Casimir inequalities for the spin-½ Heisenberg chain of corner-sharing octahedra

Each cell n ∈ ℤ has spins aₙ, bₙ, cₙ, dₙ and fₙ of length ½ (ħ = 1), and

H = Σₙ [aₙ·bₙ + aₙ·cₙ + aₙ·dₙ + aₙ·fₙ + bₙ·aₙ₊₁ + cₙ·aₙ₊₁ + dₙ·aₙ₊₁ + fₙ·aₙ₊₁ + 2 (bₙ·cₙ + bₙ·dₙ + cₙ·fₙ + dₙ·fₙ)].

Bound the ground-state energy per cell, e, in exact rationals by adding angular momenta.

Averaged over n, let x = ⟨aₙ·bₙ + aₙ·cₙ + aₙ·dₙ + aₙ·fₙ + bₙ·aₙ₊₁ + cₙ·aₙ₊₁ + dₙ·aₙ₊₁ + fₙ·aₙ₊₁⟩/8 and y = ⟨bₙ·cₙ + bₙ·dₙ + cₙ·fₙ + dₙ·fₙ⟩/4, so that e = 8x + 8y. A block here is two groups of spins, with one coupling inside each and one between them. The pairs in a group of total length A add up to [A(A + 1) − Σs(s + 1)]/2, and groups of lengths A ≥ B have a scalar product in [−B(A + 1), AB]. A block's lowest level, averaged over its images under the lattice's symmetries, is a linear inequality on the means, and a linear program combines these.

Single bonds give x ≥ −3/4 and y ≥ −3/4, so e ≥ −6 − 6 = −12.

Blocks of three spins:
- (a₁ + b₁ + c₁)² ≥ 3/4 (spin ½ or more) puts its three pairs' sum at or above (3/4 − 3×3/4)/2, so 2x + y ≥ −3/4 (the last optimum had −9/4).
- b₁·(c₁ + d₁) ≥ −½×(1 + 1), so y ≥ −1/2 (was −3/4).
Then e = 4(2x + y) + 4y ≥ −3 − 2 = −5. An optimal point is x = −1/8, y = −1/2. Such blocks of four, five or six gain nothing without uncoupled pairs.

Bring in the uncoupled p = ⟨bₙ·fₙ + cₙ·dₙ⟩/2, which must cancel in the end:
- With a₁ + c₁ + d₁ of length ½ or 3/2, (b₁ + f₁)·(a₁ + c₁ + d₁) + a₁·c₁ + a₁·d₁ + c₁·d₁ is at least −1 − 3/4 = −7/4 or −5/2 + 3/4 = −7/4, so 4x + 4y + p ≥ −7/4.
- c₁·d₁ ≤ ½×½, so p ≤ 1/4.
Then e = 2(4x + 4y + p) − 2p ≥ −7/2 − 1/2 = −4. An optimal point is x = 0, y = −1/2, p = 1/4.

All two-group blocks of up to six among nine consecutive spins (ordered a₁, b₁, c₁, d₁, f₁, a₂, …), with 10 unknowns, stay at −4. The uncoupled p was picked with hindsight, by trying subsets of the means in this program's certificate.

From above, take products of blocks in which two groups at full length are coupled to their least total spin. The projection theorem gives the moments, and a bond between blocks has their product. Periods of 1 and 2 cells were searched.
- Single spins, repeated every cell: point a₁, b₁, f₁ up and c₁, d₁ down. Then x = (4×1/4 − 4×1/4)/8 = 0 and y = −1/4, so e ≤ −2.
- Pairs, repeated every cell: couple b₁ with c₁ to a singlet, so that ⟨b₁·c₁⟩ = −3/4; likewise d₁ with f₁; point a₁ up. Then x = 0 and y = (−2×3/4 + 2×0)/4 = −3/8, so e ≤ −3.
- Up to four spins, repeated every cell: couple b₁ + f₁ (spin 1) with c₁ + d₁ (spin 1) to a singlet, so that, for example, ⟨b₁·c₁⟩ = −1/2; point a₁ up. Then x = 0 and y = −1/2, so e ≤ −4.

The bounds meet: e = −4 exactly, and the last trial state is a ground state. Every ground state has p = 1/4 and 4x + 4y + p = −7/4.

With coupling J on the y bonds, e = 8x + 4Jy. Keep to coupled pairs. Other blocks then matter too:
- a₂·(b₁ + c₁ + d₁ + f₁ + b₂) ≥ −½×(5/2 + 1), so x ≥ −7/20.

J | optimal x, y | e ≥
0 to 1 | −7/20, −1/20 | −14/5 − (1/5)J
1 to 4 | −1/8, −1/2 | −1 − 2J